An electron in a fourfold-symmetric island with 10 facets

In nm, the crystal is cut out by z ≥ 0, z ≤ 4, x + z ≤ 5 and x + y + z ≤ 6, with their images under x → −x, y → −y and x ↔ y. Bound the lowest eigenvalue λ of the continuum −∇² with hard walls, and the confinement energy 38.1λ/m meV for an effective mass of m = 0.04 electron masses.

Bounds are rounded outwards (lower ones down, upper ones up). Gaps, percentages and energies in meV come from the printed bounds.

facet | copies | corners | area | distance from (0, 0, 2) | copies×area/distance
z = 0 | 1 | (−5, −1, 0), (−1, −5, 0), (1, −5, 0), (5, −1, 0), (5, 1, 0), (1, 5, 0), (−1, 5, 0), (−5, 1, 0) | 68 | 2 | 34
z = 4 | 1 | (−1, −1, 4), (1, −1, 4), (1, 1, 4), (−1, 1, 4) | 4 | 2 | 2
x + z = 5 | 4 | (5, −1, 0), (5, 1, 0), (1, 1, 4), (1, −1, 4) | 8√2 | 3√2/2 | 64/3
x + y + z = 6 | 4 | (5, 1, 0), (1, 5, 0), (1, 1, 4) | 8√3 | 4√3/3 | 24

The volume is 136/3 + 8/3 + 32 + 128/3 = 368/3, and a ball of that volume has a lower level (Faber–Krahn), so λ ≥ 1.038. A trial state that is constant on scaled copies of the surface gives λ ≤ π²Σ(area/distance)/(3×volume) ≈ π²×81.333/(3×122.67), at most 2.182.

The section at height z has the area S = 68 − 24z + 2z² for 0 ≤ z ≤ 4. By Faber–Krahn in the plane it costs at least V = (2.4048255…)²π/S, so the lowest level of −f″ + Vf is a lower bound. With each slab's least V, integrate −f″ + Vf = 1.26f downwards from f(4) = 0:

down to z | largest S | V ≥ | −f′/f
3.75 | 6.125 | 2.96 | 4.14
3.5 | 8.500 | 2.13 | 2.16
3.25 | 11.13 | 1.63 | 1.47
3 | 14.00 | 1.29 | 1.08
2.75 | 17.13 | 1.06 | 0.809
2.5 | 20.50 | 0.886 | 0.594
2.25 | 24.125 | 0.753 | 0.405
2 | 28.00 | 0.648 | 0.227
1.75 | 32.13 | 0.565 | 0.048
1.5 | 36.50 | 0.497 | −0.144
1.25 | 41.13 | 0.441 | −0.366
1 | 46.00 | 0.394 | −0.647
0.75 | 51.13 | 0.355 | −1.05
0.5 | 56.50 | 0.321 | −1.76
0.25 | 62.13 | 0.292 | −3.65
0 | 68.00 | 0.267 | −58

With no node, λ ≥ 1.26. Among states even under x → −x and y → −y, Liu's Crouzeix–Raviart bound (12976 faces) puts the first two levels above 1.32 and 2.67. Given the second, Lehmann–Goerisch turns each Ritz upper bound into a lower one, here with polynomials on 66 tetrahedra:

degree | functions | lower | upper | gap/upper | time
2 | 70 | 1.40 | 1.52 | 7.9% | 20 ms
3 | 255 | 1.4549 | 1.4604 | 0.38% | 40 ms
4 | 628 | 1.4574 | 1.4586 | 0.082% | 0.1 s
6 | 2202 | 1.45799 | 1.45818 | 0.013% | 0.5 s

With 1.45799 ≤ λ ≤ 1.45818, the energy is 1388.73 to 1388.92 meV, of which Faber–Krahn proves 71% and the slices 86%. The lowest level that is odd under x → −x lies in [2.4873, 2.4909], by the same method, so it is 980.2 to 983.9 meV higher.